Two-electron density-matrix bounds for stibine (SbH₃), (8e, 7o)

The model geometry is C3v, with these bond lengths in Å: each Sb–H 1.72. Angle: H1–Sb–H2 91°. H is the Coulomb Hamiltonian of 8 electrons in the 7 natural orbitals of a ¹A′ CASSCF/def2-SVP (core potential on Sb) solution, with 9 inner orbitals (6 a′, 3 a″) kept full. This finite model is defined by its integrals in double precision, and its lower bounds say nothing about the continuum.

Orbitals (Cs labels; main atomic weights):
1 (a′): on Sb; Sb 5s 80%, H 1s 11%
2 (a′): σ(Sb–H); Sb 5p 62%, H 1s 37%
3 (a′): σ(Sb–H1); Sb 5p 43%, H1 1s 38%
4 (a″): σ(Sb–H2, Sb–H3); H2/H3 1s 56%, Sb 5p 43%
5 (a′): σ*(Sb–H1); Sb 5p 55%, H1 1s 29%
6 (a″): σ*(Sb–H2, Sb–H3); Sb 5p 55%, H2/H3 1s 43%
7 (a′): σ*(Sb–H); H 1s 49%, Sb 5p 30%

The determinant Φ with occupations |2222000⟩ lies at −240.9672 hartree. E is H's lowest singlet eigenvalue, in millihartree (mEh) from there, and −E will be called the correlation energy. How closely does each positivity condition bound E, and what does it forbid?

Energy bounds are rounded outwards (lower ones down, upper ones up). The gaps and percentages that follow come from the printed numbers, and are rounded down where marked ≥.

⟨H⟩ is linear in the one- and two-electron density matrices (the moments), so its minimum under conditions that every state obeys is a lower bound, here certified in interval arithmetic. The minimizing moments are called the optimum. With annihilators a, occupations n = a†a and their total N, ⟨B†B⟩ ≥ 0 for any linear combination B of monomials aa (D), a†a† (Q) or a†a (G). For aaa (T1) or a†aa (T2), the three-electron terms cancel in ⟨B†B + BB†⟩ ≥ 0. The moments are spin-invariant, and obey the sum rules ⟨X(N − 8)⟩ = ⟨XS_z⟩ = 0 for X = 1 or a†a. So the 8 electrons form 10 singlet and 18 triplet pairs, and the 6 holes 6 and 9. The 365 distinct moments fill blocks of these sizes.
operators | A′ | A″
D, Q, spin 0 | 18 | 10
D, Q, spin 1 | 11 | 10
G, spin 0 | 29 | 20
G, spin 1 | 29 | 20
T1, spin 1/2 | 60 | 52
T1, spin 3/2 | 15 | 20
T2, spin 1/2 | 185 | 158
T2, spin 3/2 | 75 | 72

H couples Φ by V = 78 mEh to a function with occupations |2202200⟩ that lies Δ = 955 above it, so those two alone reach about Δ/2 − √(V² + Δ²/4) = −6.3. Full CI (260 ¹A′ functions) gives a state Ψ with the leading weights |2222000⟩ 0.947, |2202200⟩ 0.0068, |2220020⟩ 0.0068, |2112101⟩ 0.0060, |2121011⟩ 0.0060, |2211110⟩ 0.0035 and occupations 1.995, 1.972, 1.962, 1.962, 0.039, 0.039, 0.030. Ψ proves E ≤ −55.1686 and is numerically exact, so a lower bound's gap to that is its own slack. Among cheaper upper bounds, CISD (51 functions) gives −53.26, CISDT (134 functions) gives −53.38 and CISDTQ (222 functions) gives −55.1506.

In the ladder, Pauli caps each spin orbital at one electron. An eigenvalue is the least value of a condition's mean square over B with coefficients of norm 1, and the last column has those below −10⁻⁵ of the next two conditions, at each optimum.
conditions | E ≥ | gap | gap over −E | seconds | eigenvalues
D | −2425 | 2369.8314 | 4296% | 0.08 | Q −1.8, G −5.4
D+Pauli | −1679 | 1623.8314 | 2943% | 0.07 | Q −1.0, G −3.1
DQ | −92.0 | 36.8314 | 67% | 0.1 | G −0.096, T1 −0.052
DG | −68.13 | 12.9614 | 23% | 0.2 | Q −0.043, T1 −0.032
DQG | −59.77 | 4.6014 | 8.3% | 0.2 | T1 −0.0046, T2 −0.0064
DQG+T1 | −56.604 | 1.4354 | 2.6% | 0.4 | T2 −0.0021
DQG+T2 | −55.1995 | 0.0309 | 0.056% | 1.9 | –
DQG+T1+T2 | −55.1992 | 0.0306 | 0.055% | 1.9 | –

D alone lets orbital 1 [on Sb] hold 2.87 electrons, and Pauli closes 31% of the D gap.

The D+Pauli optimum violates Q, for example on orbital 1 [on Sb]. For B = a†₁↑a†₁↓, B†B = (1−n₁↑)(1−n₁↓) = 1 − n₁↑ − n₁↓ + n₁↑n₁↓ has the mean 0.001 in Ψ, but −0.823 in that optimum. In all, Q closes 98% of the D+Pauli gap. Imposing this inequality alone gives E ≥ −1657, or 1.4% of the gain from Q.

The DQ optimum violates G, for example on orbitals 4 [σ(Sb–H2, Sb–H3)] and 6 [σ*(Sb–H2, Sb–H3)]. Take B₁ = a†₆↓a₄↓ and B₂ = a†₄↑a₆↑.
rounded mean of | Ψ | DQ
B₁†B₁ = n₄↓(1−n₆↓) = n₄↓ − n₄↓n₆↓ | 0.972 | 0.949
B₂†B₂ = (1−n₄↑)n₆↑ = n₆↑ − n₄↑n₆↑ | 0.011 | −0.002
B₁†B₂ = a†₄↓a₆↓a†₄↑a₆↑ = a†₄↑a†₄↓a₆↓a₆↑ | −0.083 | −0.123
The last column's −0.002 for B₂ is already impossible, and the cross term makes it worse. For B = B₁ + 5B₂, ⟨B†B⟩ = 0.949 − 25×0.002 − 10×0.123 = −0.331, against 0.417 in Ψ. In all, G closes 88% of the DQ gap. Imposing this 2×2 block alone gains next to nothing. All of G on these 2 orbitals gives E ≥ −91.7, or 0.9% of the gain from G.

The DG optimum violates Q, for example on orbitals 1 [on Sb], 3 [σ(Sb–H1)] and 5 [σ*(Sb–H1)]. Take B₁ = a†₅↑a†₅↓, B₂ = a†₃↑a†₃↓ and B₃ = a†₁↑a†₁↓.
rounded mean of | Ψ | DG
B₁†B₁ = (1−n₅↑)(1−n₅↓) = 1 − n₅↑ − n₅↓ + n₅↑n₅↓ | 0.973 | 0.971
B₂†B₂ = (1−n₃↑)(1−n₃↓) = 1 − n₃↑ − n₃↓ + n₃↑n₃↓ | 0.011 | 0.010
B₃†B₃ = (1−n₁↑)(1−n₁↓) = 1 − n₁↑ − n₁↓ + n₁↑n₁↓ | 0.001 | 0.004
B₁†B₂ = a₅↓a₅↑a†₃↑a†₃↓ = a†₃↑a†₃↓a₅↓a₅↑ | −0.083 | −0.098
B₁†B₃ = a₅↓a₅↑a†₁↑a†₁↓ = a†₁↑a†₁↓a₅↓a₅↑ | −0.026 | −0.082
B₂†B₃ = a₃↓a₃↑a†₁↑a†₁↓ = a†₁↑a†₁↓a₃↓a₃↑ | 0.003 | −0.002
For B = B₁ + 4B₂ + 4B₃, the last column gives ⟨B†B⟩ = 0.971 + 16×0.010 + 16×0.004 − 8×0.098 − 8×0.082 − 32×0.002 = −0.309, against 0.389 in Ψ. In all, Q closes 64% of the DG gap. Imposing this 3×3 block alone gives E ≥ −67.49, or 7.7% of the gain from Q. All of Q on these 3 orbitals gives E ≥ −67.15, or 12% of that gain.

The DQG optimum violates T1, for example on orbitals 2 [σ(Sb–H)], 3 [σ(Sb–H1)], 4 [σ(Sb–H2, Sb–H3)], 5 [σ*(Sb–H1)], 6 [σ*(Sb–H2, Sb–H3)] and 7 [σ*(Sb–H)]. Take B₁ = a₆↑a₃↑a₂↑, B₂ = a₅↑a₄↑a₂↑ and B₃ = a₇↑a₄↑a₂↑ (braces are anticommutators).
rounded mean of | Ψ | DQG
{B₁†, B₁} = n₂↑n₃↑n₆↑ + (1−n₂↑)(1−n₃↑)(1−n₆↑) = 1 − n₂↑ − n₃↑ − n₆↑ + n₂↑n₃↑ + n₂↑n₆↑ + n₃↑n₆↑ | 0.0114 | 0.0112
{B₂†, B₂} = n₂↑n₄↑n₅↑ + (1−n₂↑)(1−n₄↑)(1−n₅↑) | 0.0114 | 0.0112
{B₃†, B₃} = n₂↑n₄↑n₇↑ + (1−n₂↑)(1−n₄↑)(1−n₇↑) | 0.0054 | 0.0023
{B₁†, B₂} = [n₂↑ + (1−n₂↑)]a†₃↑a†₆↑a₅↑a₄↑ = a†₃↑a†₆↑a₅↑a₄↑ | −0.0045 | −0.0066
{B₁†, B₃} = [n₂↑ + (1−n₂↑)]a†₃↑a†₆↑a₇↑a₄↑ = a†₃↑a†₆↑a₇↑a₄↑ | 0.0037 | 0.0036
{B₂†, B₃} = [n₂↑n₄↑ − (1−n₂↑)(1−n₄↑)]a†₅↑a₇↑ = −(1 − n₂↑ − n₄↑)a†₅↑a₇↑ | 0.0037 | 0.0036
For B = B₁ + B₂ − 2B₃, the last column gives ⟨B†B + BB†⟩ = 0.0112 + 0.0112 + 4×0.0023 − 2×0.0066 − 4×0.0036 − 4×0.0036 = −0.0104, against 0.0058 in Ψ. In all, T1 closes 69% of the DQG gap. Imposing this 3×3 block alone gives E ≥ −59.68, or 2.8% of the gain from T1. All of T1 on these 6 orbitals gives E ≥ −58.65, or 35% of that gain.

The DQG optimum violates T2, for example on orbitals 5 [σ*(Sb–H1)], 6 [σ*(Sb–H2, Sb–H3)] and 7 [σ*(Sb–H)]. Take B₁ = a†₅↓a₇↑a₆↑, B₂ = a†₆↓a₇↑a₅↑ and B₃ = a†₇↓a₆↑a₅↑.
rounded mean of | Ψ | DQG
{B₁†, B₁} = (1−n₅↓)n₆↑n₇↑ + n₅↓(1−n₆↑)(1−n₇↑) = n₅↓ − n₅↓n₆↑ − n₅↓n₇↑ + n₆↑n₇↑ | 0.0113 | 0.0121
{B₂†, B₂} = n₅↑(1−n₆↓)n₇↑ + (1−n₅↑)n₆↓(1−n₇↑) | 0.0113 | 0.0121
{B₃†, B₃} = n₅↑n₆↑(1−n₇↓) + (1−n₅↑)(1−n₆↑)n₇↓ | 0.0056 | 0.0050
{B₁†, B₂} = −[n₇↑ + (1−n₇↑)]a†₆↑a†₆↓a₅↓a₅↑ = −a†₆↑a†₆↓a₅↓a₅↑ | −0.0050 | −0.0039
{B₁†, B₃} = [n₆↑ + (1−n₆↑)]a†₇↑a†₇↓a₅↓a₅↑ = a†₇↑a†₇↓a₅↓a₅↑ | 0.0059 | 0.0077
{B₂†, B₃} = −[n₅↑ + (1−n₅↑)]a†₇↑a†₇↓a₆↓a₆↑ = −a†₇↑a†₇↓a₆↓a₆↑ | −0.0059 | −0.0077
For B = B₁ − B₂ − 2B₃, the last column gives ⟨B†B + BB†⟩ = 0.0121 + 0.0121 + 4×0.0050 + 2×0.0039 − 4×0.0077 − 4×0.0077 = −0.0096, against 0.0078 in Ψ. In all, T2 closes 99.3% of the DQG gap. Imposing this 3×3 block alone gives E ≥ −59.75, or 0.4% of the gain from T2. All of T2 on these 3 orbitals gives E ≥ −59.63, or 3.1% of that gain.

The DQG+T1 optimum violates T2, for example on orbitals 1 [on Sb] and 2 [σ(Sb–H)]. Take B₁ = a†₂↓a₂↑a₁↑ and B₂ = a†₁↓a₂↑a₁↑.
rounded mean of | Ψ | DQG+T1
{B₁†, B₁} = n₁↑n₂↑(1−n₂↓) + (1−n₁↑)(1−n₂↑)n₂↓ = n₂↓ + n₁↑n₂↑ − n₁↑n₂↓ − n₂↑n₂↓ | 0.00880 | 0.00880
{B₂†, B₂} = n₁↑(1−n₁↓)n₂↑ + (1−n₁↑)n₁↓(1−n₂↑) | 0.00032 | −0.00001
{B₁†, B₂} = −[n₁↑n₂↑ − (1−n₁↑)(1−n₂↑)]a†₁↓a₂↓ = (1 − n₁↑ − n₂↑)a†₁↓a₂↓ | −0.00082 | −0.00057
The last column's −0.00001 for B₂ is already impossible, and the cross term makes it worse. For B = B₁ + 10B₂, ⟨B†B + BB†⟩ = 0.00880 − 100×0.00001 − 20×0.00057 = −0.00360, against 0.02440 in Ψ. In all, T2 closes 98% of the DQG+T1 gap. Imposing this 2×2 block alone gives E ≥ −56.602, or 0.1% of the gain from T2. All of T2 on these 2 orbitals gives E ≥ −56.602, or 0.1% of that gain.

The optima's moments, here and above, are uncertified. In this selection, n with no arrow counts both spins, and S is an orbital's spin.
rounded mean of | Ψ | DQG+T1+T2 | DQG+T1 | DQG | DQ
n₁ | 1.995 | 1.995 | 1.994 | 1.991 | 1.984
n₂ | 1.972 | 1.972 | 1.971 | 1.970 | 1.958
n₃, n₄ | 1.962 | 1.962 | 1.961 | 1.960 | 1.955
n₅, n₆ | 0.039 | 0.039 | 0.041 | 0.045 | 0.052
n₇ | 0.030 | 0.030 | 0.030 | 0.030 | 0.044
a†₅↑a†₅↓a₃↓a₃↑ | −0.083 | −0.083 | −0.084 | −0.092 | −0.123
a†₇↑a†₇↓a₃↓a₃↑ | −0.041 | −0.041 | −0.045 | −0.056 | −0.068
a†₇↑a†₇↓a₂↓a₂↑ | −0.040 | −0.041 | −0.040 | −0.055 | −0.096
S₅·S₇ | −0.007 | −0.007 | −0.006 | −0.005 | −0.004
S₂·S₃ | −0.007 | −0.006 | −0.007 | −0.005 | −0.006

So −55.1992 ≤ E ≤ −55.1686. CISD provably holds at least 53.26/59.77 ≥ 89.1% of the correlation energy by DQG, and 53.26/55.1992 ≥ 96.4% by DQG+T1+T2.